Ground-state bootstrap of three planar rotors with nematic coupling

The angles φⱼ have period 2π, and nⱼ = −i ∂/∂φⱼ has no cut-off. H = n₁² + n₂² + n₃² + V, with
  V = cos φ₁ + cos φ₂ + cos φ₃ − 3 cos(2φ₁ − 2φ₃) − 3 cos(2φ₁ − 2φ₂) − 3 cos(2φ₂ − 2φ₃).
Bound the ground energy E₀ on both sides.

Bounds, including derived ones, are rounded outwards (lower ones down, upper ones up). Gaps and growth factors come from the printed numbers.

The ground state is invariant under (φ₁, φ₂, φ₃) → (−φ₁, −φ₂, −φ₃), (φ₂, φ₃) → (φ₃, φ₂) and (φ₁, φ₂) → (φ₂, φ₁). For an angle θ, write i[H, θ] = 2κm with [θ, m] = i, and V′ = i[m, V]. The stationarity of m sin tθ is the recursion 2κt⟨m cos tθ m⟩ = ⟨V′ sin tθ⟩ − ½κt³⟨cos tθ⟩. For instance, at t = 1:
  θ = 2φ₁ − 2φ₃: κ = 8, m = 0.25n₁ − 0.25n₃, V′ = −0.25 sin φ₁ + 0.25 sin φ₃ + 3 sin(2φ₁ − 2φ₃) + 1.5 sin(2φ₁ − 2φ₂) + 1.5 sin(2φ₂ − 2φ₃)
    ⟨m cos θ m⟩ = (12 − ⟨cos(2φ₁ − φ₃)⟩ − ⟨cos(φ₁ − 2φ₃)⟩ − 32⟨cos(2φ₁ − 2φ₃)⟩ + 6⟨cos(2φ₁ − 2φ₂)⟩ + 6⟨cos(2φ₂ − 2φ₃)⟩ + ⟨cos(3φ₁ − 2φ₃)⟩ + ⟨cos(2φ₁ − 3φ₃)⟩ − 12⟨cos(4φ₁ − 4φ₃)⟩ − 6⟨cos(4φ₁ − 2φ₂ − 2φ₃)⟩ − 6⟨cos(2φ₁ + 2φ₂ − 4φ₃)⟩)/128
  θ = φ₁: κ = 1, m = n₁, V′ = −sin φ₁ + 6 sin(2φ₁ − 2φ₃) + 6 sin(2φ₁ − 2φ₂)
    ⟨m cos θ m⟩ = −0.25 − 0.25⟨cos φ₁⟩ + 0.25⟨cos 2φ₁⟩ + 1.5⟨cos(φ₁ − 2φ₃)⟩ + 1.5⟨cos(φ₁ − 2φ₂)⟩ − 1.5⟨cos(3φ₁ − 2φ₃)⟩ − 1.5⟨cos(3φ₁ − 2φ₂)⟩

For a real periodic F, H is the local energy ε = (H exp F)/exp F plus a positive form in the operators ∂ⱼ − ∂ⱼF. Take
  F = −0.49 cos φ₁ − 0.49 cos φ₂ − 0.49 cos φ₃ + 0.26 cos(2φ₁ − 2φ₃) + 0.26 cos(2φ₁ − 2φ₂) + 0.26 cos(2φ₂ − 2φ₃)
  ∂₁F = 0.49 sin φ₁ − 0.52 sin(2φ₁ − 2φ₃) − 0.52 sin(2φ₁ − 2φ₂)
  ∂₂F = 0.49 sin φ₂ + 0.52 sin(2φ₁ − 2φ₂) − 0.52 sin(2φ₂ − 2φ₃)
  ∂₃F = 0.49 sin φ₃ + 0.52 sin(2φ₁ − 2φ₃) + 0.52 sin(2φ₂ − 2φ₃)
  ε = −1.17135 + 0.51 cos φ₁ + 0.51 cos φ₂ + 0.51 cos φ₃ + 0.12005 cos 2φ₁ + 0.12005 cos 2φ₂ + 0.12005 cos 2φ₃ + 0.2548 cos(2φ₁ − φ₃) + 0.2548 cos(2φ₁ − φ₂) + 0.2548 cos(φ₁ − 2φ₃) + 0.2548 cos(φ₁ − 2φ₂) + 0.2548 cos(2φ₂ − φ₃) + 0.2548 cos(φ₂ − 2φ₃) − 1.1904 cos(2φ₁ − 2φ₃) − 1.1904 cos(2φ₁ − 2φ₂) − 1.1904 cos(2φ₂ − 2φ₃) − 0.2548 cos(3φ₁ − 2φ₃) − 0.2548 cos(3φ₁ − 2φ₂) − 0.2548 cos(2φ₁ − 3φ₃) − 0.2548 cos(2φ₁ − 3φ₂) − 0.2548 cos(3φ₂ − 2φ₃) − 0.2548 cos(2φ₂ − 3φ₃) + 0.2704 cos(4φ₁ − 4φ₃) + 0.2704 cos(4φ₁ − 2φ₂ − 2φ₃) + 0.2704 cos(4φ₁ − 4φ₂) + 0.2704 cos(2φ₁ + 2φ₂ − 4φ₃) + 0.2704 cos(2φ₁ − 4φ₂ + 2φ₃) + 0.2704 cos(4φ₂ − 4φ₃)
A sum of squares proves ε ≥ −5.2, so E₀ ≥ −5.2.

At level L, an operator O combines products of up to L of V's exponentials, and of up to L − 1 with one nⱼ. Every state has ⟨O†O⟩ ≥ 0, and the ground state is stationary and has ⟨O†[H, O]⟩ ≥ 0 too. The least and greatest ⟨H⟩ that they allow bound E₀, by exactly checked semidefinite duals. The gap is from the lower bound to the best trial energy, relative to the energy gained from V, −E₀ ≈ 3.87.

L | operators | lower, from ⟨O†O⟩ alone | lower | upper | gap | seconds
1 | 16 | −5.23 | −4.78 | none | 0.23 | 0.2
2 | 118 | −3.911 | −3.889 | −0.86 | 0.0047 | 6

Trial states give E₀ ≤ −3.05 (a product state) and E₀ ≤ −3.871 (all |nⱼ| ≤ 9). With constraints left out at level 2:

restriction | lower | distance from the best trial energy grows by
no exponential multiplies an nⱼ | −4.01 | ×7.7
only multiples of one term's angle | −3.98 | ×6.1
no product of two exponentials | −4.06 | ×11
no new operator uses 2φ₁ − 2φ₃, 2φ₁ − 2φ₂ or 2φ₂ − 2φ₃ | −4.24 | ×21
no new operator uses φ₁, φ₂ or φ₃ | −4.07 | ×11

The constraints bound other means too. The last two columns are uncertified.

mean of | certified at level 2, with ⟨H⟩ ≤ the trial energy | an optimum of ⟨O†O⟩ ≥ 0 at level 1 | product state
cos(2φ₁ − 2φ₂) | [0.511, 0.534] | 0.56 | 0.43
cos φ₁ | [−0.829, −0.791] | −0.82 | −0.90
n₁² | [1.050, 1.125] | 0.75 | 1.15
n₁n₂ | [−0.404, −0.370] | −0.24 | 0 within 10⁻⁴

O = −sin φ₁ − sin φ₂ − sin φ₃ has zero mean, ⟨O[H, O]⟩ ≤ 2.222 and ⟨O²⟩ ≥ 1.559, so E₁ − E₀ ≤ 1.426 (diagonalization gives 1.290). Second-order perturbation theory gives −3.188, which is provably too high. The harmonic approximation min V + ½Σω, with min V ≈ −12 and ω ≈ 1.41, 8.60, 8.60, gives −2.695, which is provably too high.